Raising a lower bound a few operators at a time: one C–C π bond and one C–H σ bond of 1,4-cyclohexadiene

1,4-cyclohexadiene (C₆H₈, SMILES C1=CCC=CC1, with its heavy atoms numbered from the left). Bond lengths in Å: C1–C2 1.32; C1–H7 1.08. We keep 4 electrons in 4 localized RHF/6-31G orbitals, and freeze the other 40. Filled in the mean field: 1 = σ(C1–H7), 2 = π(C1–C2). Empty: 3 = π*(C1–C2), 4 = σ*(C1–H7).

Let a_p and b_p remove an up and a down electron from orbital p, and E_pq = a_p†a_q + b_p†b_q. Then H = Σ h_pq E_pq + ½ Σ (pq|rs) (E_pq E_rs − δ_qr E_ps) is defined by these rounded integrals, with h_pq = h_qp and (pq|rs) = (qp|rs) = (rs|pq). Any others are set to zero. That can drop small repulsion integrals, apart from their mean field, which we add to h. With that and the rounding, this H is only a model of the active space. Energies are in millihartree.
h11 = −2087, h22 = −1552, h33 = −1267, h44 = −1184, h14 = −143, h23 = −202
(11|11) = 690, (11|22) = 372, (11|33) = 398, (11|44) = 646, (22|22) = 453, (22|33) = 466, (22|44) = 373, (33|33) = 504, (33|44) = 400, (44|44) = 653
(12|12) = 19, (13|13) = 25, (14|14) = 160, (23|23) = 138, (24|24) = 12, (34|34) = 19
(11|14) = 5, (11|23) = 111, (22|14) = 76, (33|14) = 90, (44|14) = −4, (44|23) = 110
(12|13) = 21, (12|24) = 13, (12|34) = 16, (13|24) = 15, (13|34) = 19, (14|23) = 38, (24|34) = 15

E₀ is the lowest energy of this finite-basis H for N↑ = 2 up and N↓ = 2 down electrons. Write u_p = a_p†a_p and d_p = b_p†b_p for the occupations. ⟨H⟩ is linear in the moments, the expectation values of normal-ordered products, which make up the reduced density matrices (RDMs). As H is real, we can take the state to be real, so that a product and its adjoint have the same moment. We also average every state over exchanging up and down, so that ⟨d1⟩ = ⟨u1⟩ and so on. Minimizing ⟨H⟩ over all values of the moments that meet a chosen set of necessary conditions is a semidefinite program, and gives a lower bound (the variational 2-RDM method, or bootstrap).

The N-representability conditions that we impose are:
- Sum rules: ⟨(N↑ − 2)X⟩ = ⟨(N↓ − 2)X⟩ = 0, where X is 1, a_p†a_q or b_p†b_q.
- Box bounds: a product of occupations has a moment between 0 and 1, and any other moment is within ±0.5.
- ⟨A†A⟩ ≥ 0 for each single operator A that is a product of one or two creators or annihilators.
- The square O†O has ⟨O†O⟩ ≥ 0 for every real combination O of the operators in a chosen basis, so that their moment matrix ⟨A†B⟩ is positive semidefinite. It has a block for each way of changing N↑ and N↓, up to exchanging them: a†a (with b†b and 1), a†b, aa, ba, a†a†, a†b†, a and a†. Complete blocks give the P (pair), Q (hole pair) and G (particle–hole) conditions.

This H is small enough to diagonalize, so we do that first. To make a trial state, we take the main kets of the exact lowest state, and optimize and round their amplitudes. This trial state, which we don't normalize, gives an upper bound. In its kets, pq creates the singlet pair a_p†b_q† + a_q†b_p†, and pp creates a_p†b_p†.
ψ = 100|11 22⟩ − 19|11 33⟩ − 9|22 44⟩ + 2|12 34⟩ + 2|33 44⟩ − |22 33⟩
Its energy is U ≈ −4727.424, and its correlation energy, counted from its first ket, is 42. The orbitals hold 1.98, 1.93, 0.07 and 0.02 electrons. By the gap we mean U minus the lower bound, and by a gain or loss a rise or fall of the lower bound. We also solve with complete blocks beforehand, and use that bound and E₀ to judge our progress and decide when to stop.

We start with the operators that come nearest to annihilating ψ, those whose ⟨A†A⟩ in ψ is under 0.3 times its average over all states with this number and spin:
Block a†a: all but the constant, u1, u2, a3†a1, a3†a2, a4†a1, a4†a2, d1, d2, b3†b1, b3†b2, b4†b1 and b4†b2
Block a†b: all but a3†b1, a3†b2, a4†b1 and a4†b2
Block aa: all but a2a1
Block ba: all but b1a1, b2a1, b1a2 and b2a2
Block a†a†: all but a3†a4†
Block a†b†: all but a3†b3†, a3†b4†, a4†b3† and a4†b4†
Block a: a3, a4
Block a†: a1†, a2†
The bound is then −5176.

At each step we look for single operators or small groups that would rule out the current minimizer, and shortlist them, mainly by cheap estimates that use ψ. We try each candidate by solving again, and keep the one that raises the bound most per operator. Those that we show or work through are picked afterwards: the winner, and a sample that favours large gains and violations. Choices are made before rounding, and ties or very near ties are broken arbitrarily. Gains, losses and computed bounds follow from the rounded gaps, so a very small gain or loss shows as zero. Moments, matrix entries, weights and other diagnostics are each rounded from unrounded values, so they can disagree in the last digits, or show as zero when small. Numbers are computed in floating point unless they are called proved. Proved bounds are rounded outwards, and the windows between them come from the printed numbers, as do percentages. By the minimizer we mean the optimal moments, taken near their analytic centre if they aren't unique.

The dual solution is a certificate: it writes ⟨H⟩ as the bound plus nonnegative terms, such as weighted squares. A term's slack is its value in ψ, so the slacks add up to the gap and show where the bound, or ψ, falls short. In a tight certificate, an operator's square can therefore have a large weight only if the operator nearly annihilates ψ. A certificate's split into squares isn't unique, so squares that we quote in different places can come from different splits.

Step 1. The gap is 449. We try 34 candidates, and show 9.
Terms with most slack, taking at most one from each block: 320(0.5 + ⟨a1†b1†b4a4⟩) has 131; 276(0.5 + ⟨a2†b2†b3a3⟩) has 87; 152(0.5 + ⟨a1†b2†b3a4⟩) has 73.
(a) The minimizer has ⟨a1†b2†b3a4⟩ = −0.5 (−0.02 in ψ; coefficient 152 in ⟨H⟩, counting every term with this moment), ⟨u1⟩ = 1, ⟨u2⟩ = 1, ⟨u3⟩ = 0, ⟨u4⟩ = 0, ⟨u1d2⟩ = 1 and ⟨u3d4⟩ = 0. For O = a1†b2† + 0.4 a4†b3†,
⟨O†O⟩ = [1 − ⟨u1⟩ − ⟨u2⟩ + ⟨u1d2⟩] + 0.16[1 − ⟨u3⟩ − ⟨u4⟩ + ⟨u3d4⟩] + 0.8⟨a1†b2†b3a4⟩ = 0.00 + 0.16 − 0.40 = −0.24, against 0.14 in ψ.
Adding a4†b3† would constrain ⟨a1†b2†b3a4⟩, ⟨a1†b2†b4a3⟩, ⟨a1†a4⟩ and ⟨a2†a3⟩, whose box-bound terms have slack 73 + 29 + 1 + 1 = 104. It gains 104.
(b) The minimizer has ⟨a1†a4⟩ = −0.5 (0.00 in ψ; coefficient −572 in ⟨H⟩), ⟨a1†a2†a4a3⟩ = 0.5 (0.00 in ψ; coefficient −92 in ⟨H⟩), ⟨u1u4⟩ = 0, ⟨u2u3⟩ = 0 and ⟨u4a2†a3⟩ = 0. For O = a2†a3 + u4 + 0.7 a4†a1,
⟨O†O⟩ = [⟨u3⟩ − ⟨u2u3⟩] + ⟨u4⟩ + 0.49[⟨u1⟩ − ⟨u1u4⟩] + 2⟨u4a2†a3⟩ − 1.4⟨a1†a2†a4a3⟩ + 1.4⟨a1†a4⟩ = 0.00 + 0.00 + 0.49 + 0.00 − 0.70 − 0.70 = −0.91, against 0.53 in ψ.
Adding a4†a1 would constrain ⟨a1†b1†b4a4⟩, ⟨a1†b2†b3a4⟩, ⟨a1†a2†a4a3⟩ and ⟨a1†a4⟩, whose box-bound terms have slack 131 + 73 + 46 + 1 = 251. It gains 254.
(c) The minimizer has ⟨d1a2†a3⟩ = 0.5 (0.00 in ψ; coefficient 444 in ⟨H⟩), ⟨d2a1†a4⟩ = −0.5 (0.00 in ψ; coefficient 304 in ⟨H⟩), ⟨u1d3⟩ = 0, ⟨u2d4⟩ = 0 and ⟨a1†b3†b2a4⟩ = 0. For O = b4a2 − b1a3 + 0.7 b1a2,
⟨O†O⟩ = ⟨u2d4⟩ + ⟨u1d3⟩ + 0.49⟨u1d2⟩ − 2⟨a1†b3†b2a4⟩ + 1.4⟨d2a1†a4⟩ − 1.4⟨d1a2†a3⟩ = 0.00 + 0.00 + 0.49 + 0.00 − 0.70 − 0.70 = −0.91, against 0.51 in ψ.
Adding b1a2 would constrain ⟨a1†b2†b3a4⟩, ⟨a1†b2†b4a3⟩, ⟨d2a1†a4⟩ and ⟨d1a2†a3⟩, whose box-bound terms have slack 73 + 29 + 1 + 0 = 103. It gains 104.
Gains from other candidates: u1 → 4; a3†a1 → 101; b3†b1 → 101; b3†b2 → 229; b4†b1 → 254; b2a1 → 104.
We keep a4†a1, which moves an electron from σ(C1–H7) to σ*(C1–H7). To see why b1†b4 and a4†a1 go together, note that b1†b4|22 44⟩ = a4†a1|11 22⟩. These kets have amplitudes −9 and 100 in ψ, so they cancel in b1†b4 + 0.09 a4†a1. Its square averages to 0.00039 in ψ, against 0.0085 for b1†b4 alone. The new certificate has a4†a1 in the square of b1†b4 + 0.47 b2†b3 + 0.29 a2†a3 + 0.19 a4†a1 + …, with weight 835, and its cross terms with a4†a1 supply all of the coefficient 320 of ⟨a1†b1†b4a4⟩ in ⟨H⟩.

Step 2. The gap is 195.2. We try 33 candidates, and show 7.
Terms with most slack: 276(0.5 + ⟨a2†b2†b3a3⟩) has 87; 60(0.5 + ⟨a1†b2†b4a3⟩) has 29; the square of b1†b4 + 0.86 b2†b3 + 0.55 a2†a3 − 0.38 a1†a4 + … with weight 392 has 25.
(a) The minimizer has ⟨a2†b2†b4a4⟩ = −0.5 (0.00 in ψ; coefficient 24 in ⟨H⟩), ⟨u2⟩ = 0.98, ⟨u4⟩ = 0.02, ⟨u2d2⟩ = 0.97 and ⟨u4d4⟩ = 0. For O = a2†b2† + 0.4 a4†b4†,
⟨O†O⟩ = [1 − 2⟨u2⟩ + ⟨u2d2⟩] + 0.16[1 − 2⟨u4⟩ + ⟨u4d4⟩] + 0.8⟨a2†b2†b4a4⟩ = 0.01 + 0.15 − 0.40 = −0.24, against 0.19 in ψ.
Adding a4†b4† would constrain ⟨a2†b2†b4a4⟩, whose box-bound term has slack 12. It gains 14.7.
(b) The minimizer has ⟨a1†b2†b4a3⟩ = −0.5 (−0.02 in ψ; coefficient 60 in ⟨H⟩), ⟨a2†b2†b3a3⟩ = −0.5 (−0.18 in ψ; coefficient 276 in ⟨H⟩), ⟨u3⟩ = 0.02, ⟨u1d4⟩ = 0.00, ⟨u2d3⟩ = 0.00 and ⟨a1†b3†b4a2⟩ = 0.01. For O = a1†b4 + a2†b3 − 0.7 a3†b2,
⟨O†O⟩ = [⟨u4⟩ − ⟨u1d4⟩] + [⟨u3⟩ − ⟨u2d3⟩] + 0.49[⟨u2⟩ − ⟨u2d3⟩] − 2⟨a1†b3†b4a2⟩ + 1.4⟨a1†b2†b4a3⟩ + 1.4⟨a2†b2†b3a3⟩ = 0.02 + 0.02 + 0.48 − 0.02 − 0.70 − 0.70 = −0.90, against 0.24 in ψ.
Adding a3†b2 would constrain ⟨a2†b2†b3a3⟩, ⟨a1†b2†b4a3⟩ and ⟨d2a2†a3⟩, whose box-bound terms have slack 87 + 29 + 2 = 118. It gains 113.2.
Gains from other candidates: a3†a1 → 54.1; b4†b2 → 41.8; b1a1 → 26.3; b2a2 → 101.1; a3†b3† → 112.8.
We keep a3†b2, which moves an electron from π(C1–C2) to π*(C1–C2) and flips its spin. Note that a2†b3|11 33⟩ = −a3†b2|11 22⟩. These kets have amplitudes −19 and 100 in ψ, so they cancel in a2†b3 − 0.19 a3†b2. Its square averages to 0.00040 in ψ, against 0.035 for a2†b3 alone. The new certificate has a3†b2 in the square of a2†b3 − 0.3 a3†b2 + 0.23 a3†b3 + 0.22 a1†b4 + …, with weight 465, and its cross terms with a3†b2 supply all of the coefficient 276 of ⟨a2†b2†b3a3⟩ in ⟨H⟩.

Step 3. The gap is 82.0. We try 26 candidates, and show 10.
Terms with most slack: the square of b1†b4 + 0.49 b2†b3 + 0.3 a2†a3 + 0.3 a4†a1 + … with weight 527 has 28; 50(0.5 + ⟨a1†b1†b3a3⟩) has 25.
(a) The minimizer has ⟨a1†b1†b3a3⟩ = −0.5 (−0.01 in ψ; coefficient 50 in ⟨H⟩), ⟨u1⟩ = 0.97, ⟨u3⟩ = 0.07, ⟨u1d1⟩ = 0.95 and ⟨u3d3⟩ = 0.05. For O = a1†b1† + 0.4 a3†b3†,
⟨O†O⟩ = [1 − 2⟨u1⟩ + ⟨u1d1⟩] + 0.16[1 − 2⟨u3⟩ + ⟨u3d3⟩] + 0.8⟨a1†b1†b3a3⟩ = 0.01 + 0.15 − 0.40 = −0.24, against 0.15 in ψ.
Adding a3†b3† would constrain ⟨a1†b1†b3a3⟩, whose box-bound term has slack 25. It gains 28.3.
(b) The minimizer has ⟨u1d3⟩ = 0.07. For O = a1†b3 − 0.4 a3†b1,
⟨O†O⟩ = [⟨u3⟩ − ⟨u1d3⟩] + 0.16[⟨u1⟩ − ⟨u1d3⟩] + 0.8⟨a1†b1†b3a3⟩ = 0.00 + 0.14 − 0.40 = −0.26, against 0.15 in ψ.
Adding a3†b1 would constrain ⟨a1†b1†b3a3⟩, whose box-bound term has slack 25. It gains 38.5.
(c) The minimizer has ⟨u2⟩ = 0.93, ⟨u2d4⟩ = 0.02, ⟨a1†b4†b3a2⟩ = 0 and ⟨a1†b2†b3a4⟩ = −0.25. For O = a1†b3 − 0.4 a3†b1 − 0.2 a4†b2,
⟨O†O⟩ = [⟨u3⟩ − ⟨u1d3⟩] + 0.16[⟨u1⟩ − ⟨u1d3⟩] + 0.04[⟨u2⟩ − ⟨u2d4⟩] + 0.8⟨a1†b1†b3a3⟩ + 0.4⟨a1†b2†b3a4⟩ − 0.16⟨a1†b4†b3a2⟩ = 0.00 + 0.14 + 0.04 − 0.40 − 0.10 + 0.00 = −0.32, against 0.18 in ψ.
Adding a3†b1 and a4†b2 would constrain ⟨a1†b1†b3a3⟩ and ⟨a2†b2†b4a4⟩, whose box-bound terms have slack 25 + 12 = 37. They gain 53.0, and separately they gain 38.5 and 25.8.
Gains from other candidates: a3†a2 → 21.7; b3†b1 → 26.0; a4†b2 → 25.8; b1a2 → 2.7; b2a2 → 16.0; a3†b4† → 2.6; a4†b4† → 15.6.
We keep a3†b1, which moves an electron from σ(C1–H7) to π*(C1–C2) and flips its spin.

Step 4. The gap is 43.5. We try 22 candidates, and show 9.
(a) The minimizer has ⟨a2†b2†b4a4⟩ = −0.5 (0.00 in ψ; coefficient 24 in ⟨H⟩), ⟨u2d2⟩ = 0.94 and ⟨u4d4⟩ = 0.01. For O = b4a4 + 0.4 b2a2,
⟨O†O⟩ = ⟨u4d4⟩ + 0.16⟨u2d2⟩ + 0.8⟨a2†b2†b4a4⟩ = 0.01 + 0.15 − 0.40 = −0.24, against 0.16 in ψ.
Adding b2a2 gains 16.4.
(b) The minimizer has ⟨u2⟩ = 0.95, ⟨u4⟩ = 0.03 and ⟨u2d4⟩ = 0.02. For O = a2†b4 − 0.4 a4†b2,
⟨O†O⟩ = [⟨u4⟩ − ⟨u2d4⟩] + 0.16[⟨u2⟩ − ⟨u2d4⟩] + 0.8⟨a2†b2†b4a4⟩ = 0.01 + 0.15 − 0.40 = −0.24, against 0.15 in ψ.
Adding a4†b2 gains 14.5.
Gains from other candidates: a4†a2 → 12.8; b3†b2 → 4.6; b4†b1 → 2.3; b4†b2 → 12.8; a4†b1 → 5.5; b1a1 → 3.7; a4†b4† → 15.7.
We keep b2a2, which takes a pair from π(C1–C2). Note that b3a3|11 33⟩ = b2a2|11 22⟩. These kets have amplitudes −19 and 100 in ψ, so they cancel in b3a3 + 0.19 b2a2. Its square averages to 0.00011 in ψ, against 0.035 for b3a3 alone. The new certificate has b2a2 in the square of b3a3 + 0.23 b2a2 − 0.23 b3a2 + 0.15 b4a4 + …, with weight 343, and its cross terms with b2a2 supply all of the coefficient 24 of ⟨a2†b2†b4a4⟩ in ⟨H⟩.

If a square averages to −v at the minimizer, forcing it up to zero should raise the bound by about kv²/2, where k is its stiffness. A new operator often gains more than that, since it allows other squares too. One extra solve gives the stiffness of every square: 1/k = gᵀ(∇²Φ)⁻¹g, where g is the gradient of that average with respect to the independent moments, and Φ = −μ Σ log det is the interior-point solver's barrier, summed over the blocks and scalar inequalities, at the central path's point with μ = gap/200. These estimates can be a poor guide, so we leave them out at steps where box bounds account for much of the gap.

Step 5. The gap is 27.10. We try 24 candidates, and show 8.
Slack in each block or other part of the certificate, leaving out any that rounds to zero: box bounds 0.1, single operators 0.2, a†a 11.8, a†b 11.2, aa 0.1, ba 1.9, a†a† 0.1, a†b† 1.7.
Terms with most slack: the square of b1†b4 + 0.29 a2†a3 + 0.17 a4†a1 + 0.1 a1†a4 + … with weight 917 has 10; the square of a2†b4 − 0.65 a1†b2 + 0.57 a1†b3 − 0.42 a3†b4 + … with weight 358 has 6.
(a) The minimizer has ⟨a1†a2†a4a3⟩ = 0.15 (0.00 in ψ; coefficient −92 in ⟨H⟩). For A = a1†a4, B = a3†a2, C = b3†b2 and D = b4†b1,
⟨A†A⟩ = ⟨u4⟩ − ⟨u1u4⟩ = 0.018
⟨A†B⟩ = −⟨a1†a2†a4a3⟩ = −0.152, ⟨B†B⟩ = ⟨u2⟩ − ⟨u2u3⟩ = 0.95
⟨A†C⟩ = ⟨a1†b2†b3a4⟩ = −0.09, ⟨B†C⟩ = ⟨a2†b3†b2a3⟩ = 0.00, ⟨C†C⟩ = ⟨u2⟩ − ⟨u2u3⟩ = 0.95
⟨A†D⟩ = ⟨a1†b1†b4a4⟩ = −0.12, ⟨B†D⟩ = ⟨a1†b3†b2a4⟩ = 0.01, ⟨C†D⟩ = −⟨a1†a3†a4a2⟩ = 0.01, ⟨D†D⟩ = ⟨u1⟩ − ⟨u1u4⟩ = 0.98
So O = A + 0.2B + 0.1C + 0.1D has ⟨O†O⟩ = −0.027, against 0.045 in ψ.
Adding a3†a2, b3†b2 and b4†b1 would give the enlarged matrix the lowest eigenvalue −0.11, whose eigenvector's square has stiffness 1400, which suggests a gain of 8.5. They gain 11.09, and separately they gain 7.80, 6.36 and 2.25.
(b) The minimizer has ⟨u1d4⟩ = 0.011 (0.000 in ψ), ⟨a1†b2†b4a3⟩ = −0.066 (−0.02 in ψ; coefficient 60 in ⟨H⟩), ⟨a1†b1†b4a4⟩ = −0.119 (−0.090 in ψ; coefficient 320 in ⟨H⟩), ⟨u1⟩ = 0.98, ⟨u2⟩ = 0.95, ⟨u4⟩ = 0.018, ⟨u2d3⟩ = 0.00 and ⟨a1†b3†b4a2⟩ = −0.01. For O = a1†b4 − 0.1 a3†b2 − 0.1 a4†b1,
⟨O†O⟩ = [⟨u4⟩ − ⟨u1d4⟩] + 0.01[⟨u2⟩ − ⟨u2d3⟩] + 0.01[⟨u1⟩ − ⟨u1d4⟩] + 0.2⟨a1†b2†b4a3⟩ + 0.2⟨a1†b1†b4a4⟩ − 0.02⟨a1†b3†b4a2⟩ = 0.0070 + 0.0095 + 0.0097 − 0.0132 − 0.0238 + 0.0002 = −0.0106, against 0.0063 in ψ.
Adding a4†b1 would give eigenvalue −0.017 and stiffness 26000, so we expect 3.8. It gains 4.50.
Gains from other candidates: a3†a2 → 7.80; b3†b2 → 6.36; a2a1 → 1.06; b1a1 → 1.49; a3†b3† and a4†b4† → 4.92; a4†b4† → 3.43.
We keep a3†a2, which moves an electron from π(C1–C2) to π*(C1–C2). Note that b2†b3|11 33⟩ = a3†a2|11 22⟩. These kets have amplitudes −19 and 100 in ψ, so they cancel in b2†b3 + 0.19 a3†a2. Its square averages to 0.00040 in ψ, against 0.035 for b2†b3 alone. The new certificate has a3†a2 in the square of b2†b3 + 0.75 b1†b4 + 0.5 a1†a4 + 0.24 a3†a2 + …, with weight 225, and its cross terms with a3†a2 supply 110 of the coefficient 276 of ⟨a2†b2†b3a3⟩ in ⟨H⟩.

Step 6. The gap is 19.30. We try 26 candidates, and show 10.
Slack by part: box bounds 0.1, single operators 0.2, a†a 8.1, a†b 9.3, aa 0.1, ba 0.3, a†a† 0.1, a†b† 1.1.
Terms with most slack: the square of b1†b4 + 0.16 a4†a1 + 0.13 a1†a4 + 0.12 u3 + … with weight 1017 has 5.3; the square of a1†b2 − 0.72 a1†b3 − 0.48 a2†b4 + 0.31 a4†b3 + … with weight 307 has 4.9.
(a) The minimizer has ⟨a1†b2†b4a3⟩ = −0.119 (−0.02 in ψ; coefficient 60 in ⟨H⟩), ⟨a1†b1†b4a4⟩ = −0.144 (−0.09 in ψ; coefficient 320 in ⟨H⟩), ⟨u1⟩ = 0.98, ⟨u2⟩ = 0.96, ⟨u4⟩ = 0.023, ⟨u1d4⟩ = 0.005, ⟨u2d3⟩ = 0.00 and ⟨a1†b3†b4a2⟩ = −0.02. For O = a1†b4 − 0.1 a3†b2 − 0.1 a4†b1,
⟨O†O⟩ = [⟨u4⟩ − ⟨u1d4⟩] + 0.01[⟨u2⟩ − ⟨u2d3⟩] + 0.01[⟨u1⟩ − ⟨u1d4⟩] + 0.2⟨a1†b2†b4a3⟩ + 0.2⟨a1†b1†b4a4⟩ − 0.02⟨a1†b3†b4a2⟩ = 0.0180 + 0.0096 + 0.0098 − 0.0238 − 0.0288 + 0.0004 = −0.0148, against 0.0063 in ψ.
Adding a4†b1 would give eigenvalue −0.032 and stiffness 19000, so we expect 10. It gains 5.98.
(b) The minimizer has ⟨u2d2⟩ = 0.940 (0.964 in ψ), ⟨u2⟩ = 0.961, ⟨u3⟩ = 0.04, ⟨u3d3⟩ = 0.04 and ⟨a2†b2†b3a3⟩ = −0.183. For O = a2†b2† + 0.2 a3†b3†,
⟨O†O⟩ = [1 − 2⟨u2⟩ + ⟨u2d2⟩] + 0.04[1 − 2⟨u3⟩ + ⟨u3d3⟩] + 0.4⟨a2†b2†b3a3⟩ = 0.0180 + 0.0384 − 0.0732 = −0.0168, against 0.0001 in ψ.
Adding a3†b3† would give eigenvalue −0.031 and stiffness 9900, so we expect 4.8. It gains 5.44.
(c) The minimizer has ⟨a1†b1†b3a3⟩ = −0.098 (−0.01 in ψ; coefficient 50 in ⟨H⟩), ⟨u3⟩ = 0.039, ⟨u1u3⟩ = 0.034, ⟨u2u4⟩ = 0.017 and ⟨a1†a4†a3a2⟩ = 0. For O = a2†a4 + 0.8 a1†a3 + 0.2 b3†b1,
⟨O†O⟩ = [⟨u4⟩ − ⟨u2u4⟩] + 0.64[⟨u3⟩ − ⟨u1u3⟩] + 0.04[⟨u1⟩ − ⟨u1u3⟩] − 1.6⟨a1†a4†a3a2⟩ + 0.4⟨a1†b2†b4a3⟩ + 0.32⟨a1†b1†b3a3⟩ = 0.006 + 0.003 + 0.038 + 0.000 − 0.048 − 0.031 = −0.032, against 0.029 in ψ.
Adding b3†b1 would give eigenvalue −0.022 and stiffness 9100, so we expect 2.2. It gains 2.98.
Gains from other candidates: a3†a1 → 2.98; a3†a1 and a4†a2 → 3.85; a3†a1, b3†b1 and b4†b2 → 4.21; b4†b1 → 3.18; b1a1 → 3.11; b1a2 → 0.06; a4†b4† → 3.11.
We keep a4†b1, which moves an electron from σ(C1–H7) to σ*(C1–H7) and flips its spin. Note that a1†b4|22 44⟩ = −a4†b1|11 22⟩. These kets have amplitudes −9 and 100 in ψ, so they cancel in a1†b4 − 0.09 a4†b1. Its square averages to 0.00039 in ψ, against 0.0085 for a1†b4 alone. The new certificate has a4†b1 in the square of a1†b4 − 0.14 a4†b1 + 0.13 a4†b4 − 0.04 a3†b3 + …, with weight 844, and its cross terms with a4†b1 supply 228 of the coefficient 320 of ⟨a1†b1†b4a4⟩ in ⟨H⟩.

Step 7. The gap is 13.32. We try 15 candidates, and show 7.
Slack by part: box bounds 0.1, single operators 0.1, a†a 3.2, a†b 8.9, aa 0.1, ba 0.3, a†a† 0.1, a†b† 0.5.
(a) The minimizer has ⟨a1†b1†b3a3⟩ = −0.099 (−0.01 in ψ; coefficient 50 in ⟨H⟩), ⟨u2d2⟩ = 0.945 (0.964 in ψ), ⟨u1⟩ = 0.981, ⟨u2⟩ = 0.963, ⟨u3⟩ = 0.04, ⟨u1d1⟩ = 0.977, ⟨u3d3⟩ = 0.03, ⟨a1†b1†b2a2⟩ = −0.002 and ⟨a2†b2†b3a3⟩ = −0.174. For O = a2†b2† + 0.7 a1†b1† + 0.2 a3†b3†,
⟨O†O⟩ = [1 − 2⟨u2⟩ + ⟨u2d2⟩] + 0.49[1 − 2⟨u1⟩ + ⟨u1d1⟩] + 0.04[1 − 2⟨u3⟩ + ⟨u3d3⟩] + 1.4⟨a1†b1†b2a2⟩ + 0.4⟨a2†b2†b3a3⟩ + 0.28⟨a1†b1†b3a3⟩ = 0.019 + 0.007 + 0.038 − 0.003 − 0.070 − 0.028 = −0.037, against 0.0040 in ψ.
Adding a3†b3† would give eigenvalue −0.026 and stiffness 11000, so we expect 3.7. It gains 4.64.
(b) The minimizer has ⟨a1†b1†b3a3⟩ = −0.10 (−0.01 in ψ; coefficient 50 in ⟨H⟩) and ⟨u2d4⟩ = 0.017 (0.008 in ψ). For A = a2†b4, B = a1†b3, C = a3†b1 and D = a4†b2,
⟨A†A⟩ = ⟨u4⟩ − ⟨u2d4⟩ = 0.0023
⟨A†B⟩ = −⟨a1†b4†b3a2⟩ = 0.0007, ⟨B†B⟩ = ⟨u3⟩ − ⟨u1d3⟩ = 0.0135
⟨A†C⟩ = −⟨a1†b2†b3a4⟩ = 0.028, ⟨B†C⟩ = −⟨a1†b1†b3a3⟩ = 0.099, ⟨C†C⟩ = ⟨u1⟩ − ⟨u1d3⟩ = 0.96
⟨A†D⟩ = −⟨a2†b2†b4a4⟩ = 0.033, ⟨B†D⟩ = −⟨a1†b2†b3a4⟩ = 0.028, ⟨C†D⟩ = −⟨a1†b4†b3a2⟩ = 0.00, ⟨D†D⟩ = ⟨u2⟩ − ⟨u2d4⟩ = 0.95
So O = A + 0.7B − 0.1C − 0.06D has ⟨O†O⟩ = −0.0029, against 0.0076 in ψ.
Adding a4†b2 would give eigenvalue −0.0021 and stiffness 71000, so we expect 0.16. It gains 0.49.
Gains from other candidates: b3†b2 → 3.33; b4†b1 → 3.38; b4†b2 → 0.01; b1a1 → 2.41; a4†b4† → 0.53.
We keep a3†b3†, which puts a pair into π*(C1–C2).

Step 8. The gap is 8.68. We try 14 candidates.
Slack by part: box bounds 0.1, single operators 0.2, a†a 3.9, a†b 3.2, aa 0.1, ba 0.6, a†a† 0.1, a†b† 0.5.
Terms with most slack: the square of b1†b4 + 0.7 a1†a4 + 0.5 b2†b3 + 0.17 a3†a2 + … with weight 380 has 2.8; the square of a1†b3 + 0.84 a2†b4 − 0.75 a1†b2 − 0.74 a3†b4 + … with weight 127 has 2.4.
The off-diagonal moments that lower the minimizer's energy most, relative to ψ, are ⟨a1†b1†b4a4⟩ = −0.116 (−0.090 in ψ; coefficient 320 in ⟨H⟩), ⟨a1†a2†a4a3⟩ = 0.07 (0.00 in ψ; coefficient −92 in ⟨H⟩), ⟨a1†b1†b3a3⟩ = −0.05 (−0.01 in ψ; coefficient 50 in ⟨H⟩) and ⟨a1†b2†b3a4⟩ = −0.031 (−0.019 in ψ; coefficient 152 in ⟨H⟩).
As a check, we then solve for each operator not yet in block a†a, with these gains: the constant → 0.00; u1 → 0.00; u2 → 0.00; a3†a1 → 0.52; a4†a2 → 0.22; d1 → 0.00; d2 → 0.00; b3†b1 → 0.52; b3†b2 → 3.63; b4†b1 → 3.51; b4†b2 → 0.22.
And for each not yet in block a†b: a4†b2 → 0.17.
And for each not yet in block aa: a2a1 → 0.07.
And for each not yet in block ba: b1a1 → 1.40; b2a1 → 0.00; b1a2 → 0.00.
And for each not yet in block a†a†: a3†a4† → 0.07.
And for each not yet in block a†b†: a3†b4† → 0.00; a4†b3† → 0.00; a4†b4† → 1.63.
The best of these is also the best of our candidates. We keep b3†b2, which moves an electron from π(C1–C2) to π*(C1–C2).

Step 9. The gap is 5.05. We try 19 candidates, and show 8.
Terms with most slack: the square of a1†b3 + 0.88 a2†b4 − 0.65 a3†b4 − 0.57 a1†b2 + … with weight 129 has 1.5; the square of a1†a2 + b1†b2 − 0.96 a3†a4 − 0.96 b3†b4 + … with weight 30 has 0.9.
Off the diagonal, the energy is lowered most by ⟨a1†b1†b4a4⟩ = −0.101 (−0.090 in ψ; coefficient 320 in ⟨H⟩), ⟨a1†b2†b3a4⟩ = −0.038 (−0.019 in ψ; coefficient 152 in ⟨H⟩) and ⟨a1†b1†b3a3⟩ = −0.039 (−0.010 in ψ; coefficient 50 in ⟨H⟩).
add | lowest eigenvector of the enlarged matrix | eigenvalue −v | eigenvector's square in ψ | k | kv²/2 | gain
u1, u2, d1 | 0.6 u2 − 0.4 d1 − 0.3 u4 + 0.3 u3 + … | −0.0086 | 0.00028 | 25000 | 0.92 | 1.68
u1, d1, d2 | 0.6 d2 − 0.4 u1 − 0.3 d4 + 0.3 d3 + … | −0.0086 | 0.00031 | 25000 | 0.92 | 1.68
u1, d2 | 0.6 u1 − 0.6 d2 − 0.3 d3 + 0.3 d4 + … | −0.0078 | 0.00027 | 32000 | 1.0 | 1.63
a3†a1 | 0.6 b2†b4 + 0.5 b1†b3 + 0.4 a3†a4 + 0.05 a3†a1 + … | −0.0018 | 0.0033 | 35000 | 0.06 | 0.11
a4†a2 | 0.6 b2†b4 + 0.4 a3†a4 + 0.4 b1†b3 + 0.023 a4†a2 + … | −0.00023 | 0.0037 | 24000 | <0.01 | 0.00
a4†b2 | 0.8 a1†b3 + 0.5 a2†b4 − 0.2 a3†b4 − 0.04 a4†b2 + … | −0.0015 | 0.0028 | 120000 | 0.14 | 0.21
b1a1 | 0.8 b4a4 + 0.6 b3a3 + 0.1 b2a2 + 0.1 b1a1 + … | −0.0080 | 0.00077 | 31000 | 1.0 | 1.07
a4†b4† | 0.9 a1†b1† + 0.3 a2†b2† − 0.1 a1†b4† + 0.1 a4†b4† + … | −0.0084 | 0.0010 | 32000 | 1.1 | 1.30
We keep a4†b4†, which puts a pair into σ*(C1–H7). The new certificate has a4†b4† in the square of a1†b1† − 0.22 a1†b4† − 0.22 a4†b1† + 0.1 a4†b4† + …, with weight 285, and its cross terms with a4†b4† supply 55 of the coefficient 320 of ⟨a1†b1†b4a4⟩ in ⟨H⟩.

Step 10. The gap is 3.75. We try 13 candidates, and show 6.
Slack by part: box bounds 0.09, single operators 0.17, a†a 2.19, a†b 0.39, aa 0.08, ba 0.39, a†a† 0.08, a†b† 0.36.
(a) The minimizer has ⟨a1†b2†b4a3⟩ = −0.037 (−0.019 in ψ; coefficient 60 in ⟨H⟩) and ⟨a1†b1†b3a3⟩ = −0.031 (−0.010 in ψ; coefficient 50 in ⟨H⟩). For A = a2†a4, B = a1†a3, C = b3†b4 and D = b3†b1,
⟨A†A⟩ = ⟨u4⟩ − ⟨u2u4⟩ = 0.00237
⟨A†B⟩ = −⟨a1†a4†a3a2⟩ = 0, ⟨B†B⟩ = ⟨u3⟩ − ⟨u1u3⟩ = 0.00237
⟨A†C⟩ = ⟨a2†b4†b3a4⟩ = −0.0020, ⟨B†C⟩ = ⟨a1†b4†b3a3⟩ = −0.0002, ⟨C†C⟩ = ⟨u4⟩ − ⟨u3u4⟩ = 0.009
⟨A†D⟩ = ⟨a1†b2†b4a3⟩ = −0.0370, ⟨B†D⟩ = ⟨a1†b1†b3a3⟩ = −0.0313, ⟨C†D⟩ = ⟨a1†a4⟩ − ⟨u3a1†a4⟩ = 0.000, ⟨D†D⟩ = ⟨u1⟩ − ⟨u1u3⟩ = 0.96
So O = A + 0.7B + 0.2C + 0.06D has ⟨O†O⟩ = −0.00058, against 0.0021 in ψ.
Adding b3†b1 would give eigenvalue −0.0012 and stiffness 52000, so we expect 0.04. It gains 0.08.
(b) The minimizer has ⟨u4d4⟩ = 0.0062 (0.0081 in ψ), ⟨a1†b1†b4a4⟩ = −0.095 (−0.090 in ψ; coefficient 320 in ⟨H⟩) and ⟨u1d1⟩ = 0.99. For O = b4a4 + 0.1 b1a1,
⟨O†O⟩ = ⟨u4d4⟩ + 0.01⟨u1d1⟩ + 0.2⟨a1†b1†b4a4⟩ = 0.0062 + 0.0099 − 0.0190 = −0.0029, against 0.00010 in ψ.
Adding b1a1 would give eigenvalue −0.0065 and stiffness 46000, so we expect 1.0. It gains 0.69.
Gains from other candidates: u1, u2 and d2 → 0.94; u2 and d1 → 0.91; u2, d1 and d2 → 0.94; b4†b1 → 0.45.
We keep b1a1, which takes a pair from σ(C1–H7).

In tables, O combines the new operators, and perhaps some already in the basis, so that its square has a negative average at the minimizer.

Steps 11 and 12, showing only what we keep:
step | gap | add | O | ⟨O†O⟩ | in ψ | gain
11 | 3.06 | b4†b1 | a1†a4 + b1†b4 + 0.1 a4†a1 + 0.1 b4†b1 + 0.05 a3†a2 + 0.05 b3†b2 | −0.0016 | 0.0020 | 0.40
12 | 2.657 | u1, d2 | u1 + u4 − d2 − d3 | −0.0029 | 0.00038 | 0.478

With 13 operators added, the bound is −4729.603 and the gap is 2.179. We stop here, because little is left to gain in this way.

Gains from completing one block: a†a → 0.024; a†b → 0.011; aa → 0.000; ba → 0.265; a†a† → 0.000; a†b† → 0.259.
Completing every block, which gives all of P, Q and G, would leave a gap of 1.901. Adding the T1 and T2 conditions as well, ⟨O†O + OO†⟩ ≥ 0 for every cubic O, would leave 0.251.

Call an orbital full if it holds over 1.5 electrons in ψ, empty if under 0.5, and otherwise half-full. This is what the bound loses when a whole class of operators is taken out of the basis, leaving aside the constant and any linear operators:
takes electrons from | puts them into | operators | loss
full | full | 10 | 2.85
empty | full | 12 | 152.0
full | empty | 7 | 150.6
empty | empty | 12 | 3.08
empty, full | – | 12 | 0.106
empty, empty | – | 5 | 1.10
full, full | – | 2 | 1.07
– | full, full | 5 | 1.14
– | empty, full | 12 | 0.138
– | empty, empty | 2 | 1.11

The sum-of-squares certificate for the conditions that we chose, rounded to rational numbers and verified in exact arithmetic, proves E₀ ≥ −4729.603. These are some of its main squares:
weight | operator | slack
573 | a1†a4 + 0.46 b1†b4 + 0.27 d3 − 0.22 u4 + … | 0.14
431 | a1†b4 + 0.44 a4†b4 + 0.44 a1†b1 − 0.11 a3†b3 + … | 0.23
387 | b1†b4 + 0.17 d3 − 0.15 u3 + 0.14 d4 + … | 0.06
344 | a2†b3 − 0.42 a3†b3 − 0.4 a2†b2 − 0.19 a3†b2 + … | 0.09
315 | d3 − 0.98 u4 + 0.83 d2 − 0.83 u1 + … | 0.13
66 | b3a3 + 0.63 b4a4 + 0.35 b4a1 + 0.31 b3a2 + … | 0.06
Since a1†a4 takes an electron from the nearly empty σ*(C1–H7), it nearly annihilates ψ, and its square averages to only 0.0085 there.

With the trial state, we have proved −4729.603 ≤ E₀ ≤ −4727.424, a window of 2.179, or 5.2% of ψ's correlation energy. Our earlier diagonalization gave E₀ ≈ −4727.672, so the lower bound is off by 1.931 and the upper by 0.248.